Josephson array at offset charge 1/2 on the Shastry–Sutherland lattice: moment bootstrap

On the infinite Shastry–Sutherland lattice (a square lattice with orthogonal diagonals in every second square), each site has a phase θ and an integer charge n = −i∂/∂θ. A site has 4 square bonds and 1 diagonal bond. With ν = n − 1/2 and θ_ij = θ_i − θ_j,
H = ½ Σ ν_i² + (1/7) Σ_⟨ij⟩ ν_i ν_j − (1/3) Σ_square cos θ_ij − (1/3) Σ_diagonal cos θ_ij.
Bound the ground-state energy per site, e.

Bounds and proved ranges are rounded outwards (lower ends down, upper ends up). Gaps come from the rounded bounds.

A first lower bound is an uncertainty relation. Let C + iS = (1/3) Σ_square exp i(θ − θ_j) + (1/3) exp i(θ − θ_diagonal) around a site, so that C² + S² ≤ 25/9. For A = ν − iS, A†A ≥ 0 reads ν² ≥ C − S². Using 2ν_i ν_j ≥ −ν_i² − ν_j², a site's energy is at least (1/7)ν² − ½C ≥ (1/7)C² − (5/14)C − 25/63, so e ≥ −0.621. Using instead ν² ≥ 1/4 and C ≤ 5/3 gives −67/84.

Trial states give the upper bounds −0.255 from a mean-field product with ⟨n⟩ = 0.50 and |⟨exp iθ⟩| = 0.78; −0.276 from a product of clusters of 4 sites.

The bootstrap works with the moments of a large periodic lattice's ground state, which stays a ground state when averaged over the space group, complex conjugation, the global phase and (θ, ν) → (−θ, −ν). Let 1 be a neighbour of site 0 across a square bond and 2 be a neighbour across a diagonal bond, and average over the choices. Products are Weyl-ordered. Then
e = ½⟨ν²⟩ + (2/7)⟨ν₀ν₁⟩ + (1/14)⟨ν₀ν₂⟩ − (2/3)⟨cos(θ₀ − θ₁)⟩ − (1/6)⟨cos(θ₀ − θ₂)⟩.
Minimizing this under constraints that the ground state obeys gives a lower bound. For any operators O, the matrix ⟨O†O′⟩ is positive (positivity), and ⟨[H, O]⟩ = 0 (stationarity). As no O can lower the energy, the matrix G(O, O′) = ½⟨O†[H, O′] + O′†[H, O]⟩ is positive too (stability). For example,
G(ν, ν) = (2/3)⟨cos(θ₀ − θ₁)⟩ + (1/6)⟨cos(θ₀ − θ₂)⟩
G(exp(iθ), exp(iθ)) = 1/2

The first rung is positivity for the operators 1, ν₀, and ν_j and exp ±iθ_0j for the 5 neighbours j of site 0. Later rungs add stationarity and stability, which grow with the moments in use, and these groups of operators (not counting any that the first rung has):
phases (17 operators): exp iθ within two steps
far (45 operators): ν and exp iθ_ij on bonds with an end within one step
two-step (42 operators): exp iθ_ik for two-step paths ijk that contain site 0
doubles (70 operators): exp 2iθ_ij on bonds at site 0, and exp ±i(θ_ji + θ_jk) for paths ijk that contain site 0
kicks (32 operators): exp iθ_i times 1, ν_i, ν_j or exp iθ_ij on the same bonds
currents (20 operators): ν_i exp ±iθ_ij there
integers: ⟨O†N(N − 1)O′⟩ is positive for phase factors O, as N = n₀ or n₀ + n_j is a whole number
Each dual certificate is checked in interval arithmetic. Its residual is controlled by a priori bounds from ⟨ν²⟩ ≤ 7.4, which holds because e is at most the energy of n = 0.

Each row keeps the earlier constraints. Where there was a choice, the first column shows the gap that each candidate would leave, and the best was taken. Gaps to −0.276 are relative to the best trial state's gain over the state n = 0, which is 3/14 + 0.276 ≈ 0.490.
gap if added | added | moments | largest matrix | e ≥ | gap | seconds (other candidates excluded)
– | first rung | 21 | 17 | −0.404 | 26% | 0.01
phases 26%, far 22%, two-step 21%, doubles 17%, kicks 16%, currents 16%, integers 26%, stationarity 26%, stability 26% | kicks | 83 | 32 | −0.355 | 16% | 0.03
phases 14%, far 13%, two-step 15%, doubles 16%, currents 16%, integers 16%, stationarity 16%, stability 14% | far | 179 | 62 | −0.341 | 13% | 0.1
phases 13%, two-step 13%, doubles 12%, currents 12%, integers 13%, stationarity 13%, stability 13% | currents | 239 | 82 | −0.334 | 12% | 0.2
phases 12%, two-step 11%, doubles 9.8%, integers 11%, stationarity 12%, stability 12% | doubles | 921 | 152 | −0.324 | 9.8% | 1
phases 9.8%, two-step 9.4%, integers 9.6%, stationarity 9.6%, stability 9.8% | two-step | 1378 | 188 | −0.322 | 9.4% | 3
phases 9.4%, integers 9.4%, stationarity 9.4%, stability 9.4% | stationarity | 1378 | 188 | −0.322 | 9.4% | 4
phases 9.4%, integers 9.4%, stability 9.0% | stability | 5018 | 188 | −0.320 | 9.0% | 73
phases 9.0%, integers 9.0% | phases | 5221 | 188 | −0.320 | 9.0% | 90
– | integers | 5406 | 188 | −0.320 | 9.0% | 100
The last rung has 187 stationarity equations. Its gap is 11% without far, 10% without doubles, 9.8% without currents, 9.4% without stationarity, 9.4% without stability and still 9.0% without any one of two-step, integers, kicks or phases.

Some optimal moments of the first and last rungs follow. They are uncertified, and quantities at an optimum use their unrounded values. Extremizing a moment on the last rung, with the energy held below the best trial state's, proves a range for it. A dash marks a first-rung moment that isn't in e, or a range that wasn't calculated.
moment | first rung | last rung | proved range
⟨ν²⟩ | 0.37 | 0.53 | 0.43 to 0.70
⟨cos(θ₀ − θ₁)⟩ | 0.68 | 0.66 | 0.54 to 0.70
⟨cos(θ₀ − θ₂)⟩ | 0.67 | 0.66 | 0.49 to 0.70
⟨ν₀ν₁⟩ | −0.077 | −0.099 | –
⟨cos(2θ₀ − 2θ₁)⟩ | – | 0.183 | –
In all, −0.320 ≤ e ≤ −0.276. Fitted to the last rung's moments, the operator A ≈ ν₀ − 0.38i Σ_square sin θ_0j − 0.35i Σ_diagonal sin θ_0j + 0.096i Σ_square sin 2θ_0j + 0.091i Σ_diagonal sin 2θ_0j has ⟨A†A⟩ = 0.0025 before rounding, against 0.53 for its first term alone, so its square is a nearly tight constraint.

With kicks, far, currents, doubles and two-step added, at other Josephson couplings:
factor | e ≥ | trial state's e | ⟨ν²⟩
1/4 | −0.015 | 0.051 | −0.01 to 0.42
1/2 | −0.086 | −0.040 | 0.03 to 0.57
2 | −0.909 | −0.852 | 0.47 to 1.24
4 | −2.233 | −2.151 | 0.76 to 1.83